Moment hierarchy for the spin-5/2 Heisenberg model on a four-coordinated hexagonal net, J = (1, 1, 1)

Spins 5/2 sit on an infinite four-coordinated hexagonal net. Its 3D cell has six sites (A1 to A6), and A1(1,1,0) is A1 shifted by (1,1,0) cells. Each cell's twelve bonds form three symmetry classes:
class 1, J₁ = 1: A1–A6, A2–A3, A4–A5 (making dimers)
class 2, J₂ = 1: A1–A1(1,1,0), A2–A2(1,1,0), A3–A3(0,1,0), A4–A4(0,1,0), A5–A5(1,0,0), A6–A6(1,0,0) (making chains)
class 3, J₃ = 1: A1–A2, A3–A4, A5–A6(0,0,1) (making dimers)
H = Σ J Sᵢ·Sⱼ counts each bond once, with ħ = 1. Bound the ground-state energy per site, e.

Bounds and proved ranges are rounded outwards (lower ends down, upper ends up), and a tiny safety margin can shift even round values. Gaps and percentages come from the printed numbers.

Let c₁, c₂, c₃ be the means of ⟨S·S⟩ over each class. Then e = 0.5 c₁ + c₂ + 0.5 c₃. Squares give a first bound. Their four-spin terms cancel by S×S = iS, and an unbonded pair is given its extreme S·S.
Let S be A1's spin, and L₁ the spin of A6, L₂ the sum over A1(1,1,0), A1(−1,−1,0) and L₃ the spin of A2. For U = −11S − 2.5 L₁ − 2.5 L₂ − 2.5 L₃ + iS×(L₁ + L₂ + L₃) and V = 27.5 + S·(L₁ + L₂ + L₃),
  0 ≤ U†·U + V² = 1815 + 126S·L₁ + 126S·L₂ + 126S·L₃ + 15L₁² + 30L₁·L₂ + 30L₁·L₃ + 15L₂² + 30L₂·L₃ + 15L₃².
On average S·L₁ = c₁, S·L₂ = 2c₂, S·L₃ = c₃, L₁² = 8.75, L₁·L₂ ≤ 12.5, L₁·L₃ ≤ 6.25, L₂² ≤ 30, L₂·L₃ ≤ 12.5 and L₃² = 8.75, so 126c₁ + 252c₂ + 126c₃ ≥ −3465.
Multiplying by 0.003968 gives e ≥ −13.74912 + R, with the remainder R = 0.00004 c₁ + 0.00007 c₂ + 0.00004 c₃ (rounded away from zero). Since c₁ ≥ −35/4, c₂ ≥ −35/4 and c₃ ≥ −35/4, R ≥ −0.00132. So e ≥ −13.7505.

Any state bounds e from above. These repeat a unit along the given cell vectors, perhaps with commuting or disjoint gates on top, so that interval arithmetic can evaluate them on the infinite lattice.
optimized unit | repeated by | e ≤
24 unentangled spins | (2,0,0) (0,2,0) (0,0,1) | −11.5041
24 spins with 48 commuting gates exp(−iθSᶻSᶻ), one a bond, in local axes | (2,0,0) (0,2,0) (0,0,1) | −12.1254
four 6-site clusters | (2,0,0) (0,2,0) (0,0,1) | −11.8409
four 6-site clusters joined by eleven 2-site gates | (2,0,0) (0,2,0) (0,0,1) | −12.0305

The matrix ⟨P†Q⟩ over any list of operators is positive semidefinite in every state. A ground state averaged over symmetries keeps its energy, so entries can be equated under translations and 12 point operations, and many vanish or coincide by spin symmetries and time reversal. Optimizing over the remaining entries, or moments, is a semidefinite program, whose dual certificate is verified in interval arithmetic. The list is centred on A1, with 1 included, and reach is the sum of an operator's sites' distances from the centre, in bonds. For example, with A1, A6, A1(1,1,0) as sites 0 to 2, the matrix's real part, summed over components, includes
P \ Q | S₀ | S₁ | S₂ | iS₀×S₁ | iS₀×S₂
S₀ | 35/4 | c₁ | c₂ | −c₁ | −c₂
S₁ | c₁ | 35/4 | ⟨S₁·S₂⟩ | c₁ | 0
S₂ | c₂ | ⟨S₁·S₂⟩ | 35/4 | 0 | c₂
iS₀×S₁ | −c₁ | c₁ | 0 | 1225/16 − c₁ − ⟨(S₀·S₁)²⟩ | (35/4)⟨S₁·S₂⟩ − Re⟨(S₀·S₁)(S₀·S₂)⟩
iS₀×S₂ | −c₂ | 0 | c₂ | (35/4)⟨S₁·S₂⟩ − Re⟨(S₀·S₁)(S₀·S₂)⟩ | 1225/16 − c₂ − ⟨(S₀·S₂)²⟩

rung | operators added (how many) | moments | e ≥ | relative gap to −12.1254 | uncertified c₁, c₂, c₃ | seconds
1 | Sᵢ to reach 1 (5) | 7 | −17.5001 | 44% | −8.75, −8.75, −8.75 | <0.1
2 | Sᵢ to reach 3 (39) | 111 | −16.1059 | 33% | −7.06, −8.50, −8.15 | <0.1
3 | Sᵢ·Sⱼ on bonds to reach 3 (16) | 155 | −16.1059 | 33% | −7.06, −8.50, −8.15 | <0.1
4 | Sᵢ×Sⱼ on bonds to reach 5 (44) | 534 | −12.5791 | 3.7% | −5.60, −6.58, −6.41 | 0.2
5 | rank-2 SᵢSⱼ on bonds to reach 3 (16) | 534 | −12.5791 | 3.7% | −5.60, −6.58, −6.41 | 0.2
6 | products of spins two steps apart to reach 2 (48) | 1062 | −12.5226 | 3.3% | −5.55, −6.55, −6.40 | 0.7
7 | three-spin products to reach 2 (24) | 1186 | −12.4987 | 3.1% | −5.51, −6.55, −6.39 | 0.9
8 | Sᵢ to reach 5 (189); Sᵢ×Sⱼ on bonds to reach 8 (122) | 4415 | −12.4233 | 2.5% | −5.48, −6.51, −6.35 | 33
Rank 2 is the symmetric traceless part of the tensor product, and pairs two steps apart get all three products. Three-spin products live on connected triples, as Sᵢ(Sⱼ·Sₖ) and Sᵢ·(Sⱼ×Sₖ). The levels of a two-arm star require 2c₂ ≥ −15, but rungs 1, 2 and 3 have −17.50, −17.00 and −17.00. Rung 4 has −13.16. Here and below, a list inherits the bound of any list that it contains, where that is higher than its own solve gave.

Starting from rung 7's −12.4987, each group of operators is either dropped or extended by one shell, and the extensions' gains were used to choose rung 8:
operators | e ≥ if dropped | next reach (how many) | moments | e ≥ if extended
Sᵢ | −13.5043 | 4 (93) | 1833 | −12.4575
Sᵢ·Sⱼ on bonds | −12.5288 | 5 (44) | 1472 | −12.4980
Sᵢ×Sⱼ on bonds | −12.7645 | 7 (112) | 2560 | −12.4496
rank-2 SᵢSⱼ on bonds | −12.4987 | 5 (44) | 1472 | −12.4987
products of spins two steps apart | −12.5400 | 4 (168) | 2892 | −12.4874
three-spin products | −12.5226 | 3 (72) | 1779 | −12.4807
Dropping Sᵢ costs most, 1.0056 or 269% of that rung's gap. Of the extensions that were run, that of Sᵢ×Sⱼ on bonds gains most, 0.0491 or 13% of that rung's gap. Adding Sᵢ×Sⱼ on bonds gained 3.5268 at first, but only 0.2658 of that is lost by dropping them now.

Rung 8 raises the −13.7505 worked out above to −12.4233, with a separate certificate that isn't printed. So −12.4233 ≤ e ≤ −12.1254, which is 0.6213 to 0.9192 below the unentangled state's −11.5041. Minimizing and maximizing a mean under rung 7 and e ≤ −12.1254 bounds it too.
symmetry-averaged mean | rung 8, uncertified | best trial state | proved range
c₁ | −5.476 | −5.253 | −6.907 to −3.675
c₂ | −6.511 | −6.411 | −7.076 to −5.515
c₃ | −6.348 | −6.176 | −7.486 to −4.437
S·S on A1–A6(1,0,0) (2 steps) | 3.976 | not run | 2.465 to 5.289
S·S on A1–A2(1,1,0) (2 steps) | 5.464 | not run | 3.908 to 6.217
S·S on A1–A1(1,0,0) (3 steps) | −2.183 | not run | −4.729 to 0.892
S·S on A1–A6(0,1,0) (3 steps) | −3.053 | not run | not run
S·S on A1–A1(0,1,0) (4 steps) | 1.954 | not run | not run

At other values of J₂, rung 7 and a state with commuting gates, its repeating unit and angles chosen afresh for each row, give these bounds, beside the rung's uncertified means:
J₂ | e ≥ | e ≤ | relative gap | c₁ | c₂ | c₃ | S·S on A1–A6(1,0,0)
0.25 | −8.0679 | −7.7587 | 4.0% | −6.80 | −4.51 | −7.08 | 3.05
0.5 | −9.3772 | −9.0623 | 3.5% | −6.20 | −5.76 | −6.80 | 3.67
0.75 | −10.8913 | −10.5504 | 3.2% | −5.79 | −6.28 | −6.57 | 3.92
1.25 | −14.1573 | −13.7434 | 3.0% | −5.30 | −6.71 | −6.25 | 4.09
1.5 | −15.8474 | −15.3952 | 2.9% | −5.14 | −6.81 | −6.13 | 4.11
2 | −19.2851 | −18.7448 | 2.9% | −4.91 | −6.93 | −5.94 | 4.12